Envelope bounds from Coulomb and oscillator tangents

(a) A particle in three dimensions has H = −∇² + V with V = −1/(2(r + 1)) (ħ²/2m = 1). E(n, ℓ) is the level with n radial nodes and angular momentum ℓ. Enclose E(0, 1), E(0, 4) and E(1, 2).
(b) As in (a), with V = −1/(r + 1).
(c) As in (a), with V = −8/(r + 1).

Bounds are rounded outwards (lower ones down, upper ones up). Percentage gaps come from the rounded numbers as printed.

(a) Here V′ = 1/(2(r + 1)²), and
  (r²V′)′ = r/(r + 1)³ ≥ 0
  (V′/r)′ = −(3r + 1)/(2r²(r + 1)³) ≤ 0
So V is convex in −1/r and concave in r². It lies above each tangent A − Z/r, with levels A − Z²/(2n + 2ℓ + 2)², and below each tangent B + ω²r², with levels B + ω(4n + 2ℓ + 3).

E(0, 1). The best Coulomb contact solves r³V′ = 8, near r = 17.8. At r = 18, Z = r²V′ = 162/361 and A = V + rV′ = −1/722, so E ≥ −1/722 − (81/722)² > −0.01398. For the oscillator r³V′ = 25/2 near 26.9. At r = 27, ω² = V′/(2r) = 1/84672 and B = V − rV′/2 = −83/3136, so E ≤ −83/3136 + 5√(1/84672) < −0.00928.

E(0, 4). The best Coulomb contact solves r³V′ = 50, near r = 102. At r = 102, Z = r²V′ = 5202/10609 and A = V + rV′ = −1/21218, so E ≥ −1/21218 − (2601/53045)² > −0.00246. For the oscillator r³V′ = 121/2 near 123. At r = 123, ω² = V′/(2r) = 1/7564992 and B = V − rV′/2 = −371/61504, so E ≤ −371/61504 + 11√(1/7564992) < −0.00203.

E(1, 2). The best Coulomb contact solves r³V′ = 32, near r = 66.0. At r = 66, Z = r²V′ = 2178/4489 and A = V + rV′ = −1/8978, so E ≥ −1/8978 − (1089/17956)² > −0.00379. For the oscillator r³V′ = 121/2 near 123. At r = 123, ω² = V′/(2r) = 1/7564992 and B = V − rV′/2 = −371/61504, so E ≤ −371/61504 + 11√(1/7564992) < −0.00203.

The bounds, and their gap as a share of the state's kinetic energy, are
level | lower | upper | numerical (uncertified) | kinetic energy (uncertified) | gap
E(0, 1) | −0.01398 | −0.00928 | −0.013586 | 0.0120 | 39%
E(0, 4) | −0.00246 | −0.00203 | −0.002446 | 0.00239 | 18%
E(1, 2) | −0.00379 | −0.00203 | −0.003728 | 0.00356 | 49%

(b) Here V′ = 1/(r + 1)², and
  (r²V′)′ = 2r/(r + 1)³ ≥ 0
  (V′/r)′ = −(3r + 1)/(r²(r + 1)³) ≤ 0
So V is convex in −1/r and concave in r².

E(0, 1). The best Coulomb contact solves r³V′ = 8, near r = 9.73. At r = 10, Z = r²V′ = 100/121 and A = V + rV′ = −1/121, so E ≥ −1/121 − (25/121)² = −746/14641 > −0.05096. For the oscillator r³V′ = 25/2 near 14.3. At r = 14, ω² = V′/(2r) = 1/6300 and B = V − rV′/2 = −22/225, so E ≤ −22/225 + 5√(1/6300) = √7/42 − 22/225 < −0.03478.

E(0, 4). The best Coulomb contact solves r³V′ = 50, near r = 51.9. At r = 52, Z = r²V′ = 2704/2809 and A = V + rV′ = −1/2809, so E ≥ −1/2809 − (1352/14045)² > −0.00963. For the oscillator r³V′ = 121/2 near 62.5. At r = 62, ω² = V′/(2r) = 1/492156 and B = V − rV′/2 = −94/3969, so E ≤ −94/3969 + 11√(1/492156) < −0.00800.

E(1, 2). The best Coulomb contact solves r³V′ = 32, near r = 33.9. At r = 34, Z = r²V′ = 1156/1225 and A = V + rV′ = −1/1225, so E ≥ −1/1225 − (289/2450)² > −0.01474. For the oscillator r³V′ = 121/2 near 62.5. At r = 62, ω² = V′/(2r) = 1/492156 and B = V − rV′/2 = −94/3969, so E ≤ −94/3969 + 11√(1/492156) < −0.00800.

The bounds, and their gap as a share of the state's kinetic energy, are
level | lower | upper | numerical (uncertified) | kinetic energy (uncertified) | gap
E(0, 1) | −0.05096 | −0.03478 | −0.048828 | 0.0394 | 41%
E(0, 4) | −0.00963 | −0.00800 | −0.009584 | 0.00920 | 18%
E(1, 2) | −0.01474 | −0.00800 | −0.014306 | 0.0132 | 51%

(c) Here V′ = 8/(r + 1)², and
  (r²V′)′ = 16r/(r + 1)³ ≥ 0
  (V′/r)′ = −8(3r + 1)/(r²(r + 1)³) ≤ 0
So V is convex in −1/r and concave in r².

E(0, 1). The best Coulomb contact solves r³V′ = 8, near r = 2.15. At r = 2, Z = r²V′ = 32/9 and A = V + rV′ = −8/9, so E ≥ −8/9 − (8/9)² = −136/81 > −1.680. For the oscillator r³V′ = 25/2 near 2.85. At r = 3, ω² = V′/(2r) = 1/12 and B = V − rV′/2 = −11/4, so E ≤ −11/4 + 5√(1/12) = 5√3/6 − 11/4 < −1.306.

E(0, 4). The best Coulomb contact solves r³V′ = 50, near r = 7.93. At r = 8, Z = r²V′ = 512/81 and A = V + rV′ = −8/81, so E ≥ −8/81 − (256/405)² > −0.499. For the oscillator r³V′ = 121/2 near 9.28. At r = 9, ω² = V′/(2r) = 1/225 and B = V − rV′/2 = −29/25, so E ≤ −29/25 + 11√(1/225) = −32/75 < −0.426.

E(1, 2). The best Coulomb contact solves r³V′ = 32, near r = 5.57. At r = 6, Z = r²V′ = 288/49 and A = V + rV′ = −8/49, so E ≥ −8/49 − (36/49)² = −1688/2401 > −0.704. For the oscillator r³V′ = 121/2 near 9.28. At r = 9, ω² = V′/(2r) = 1/225 and B = V − rV′/2 = −29/25, so E ≤ −29/25 + 11√(1/225) = −32/75 < −0.426.

The bounds, and their gap as a share of the state's kinetic energy, are
level | lower | upper | numerical (uncertified) | kinetic energy (uncertified) | gap
E(0, 1) | −1.680 | −1.306 | −1.5552 | 0.800 | 47%
E(0, 4) | −0.499 | −0.426 | −0.4895 | 0.386 | 19%
E(1, 2) | −0.704 | −0.426 | −0.6383 | 0.450 | 62%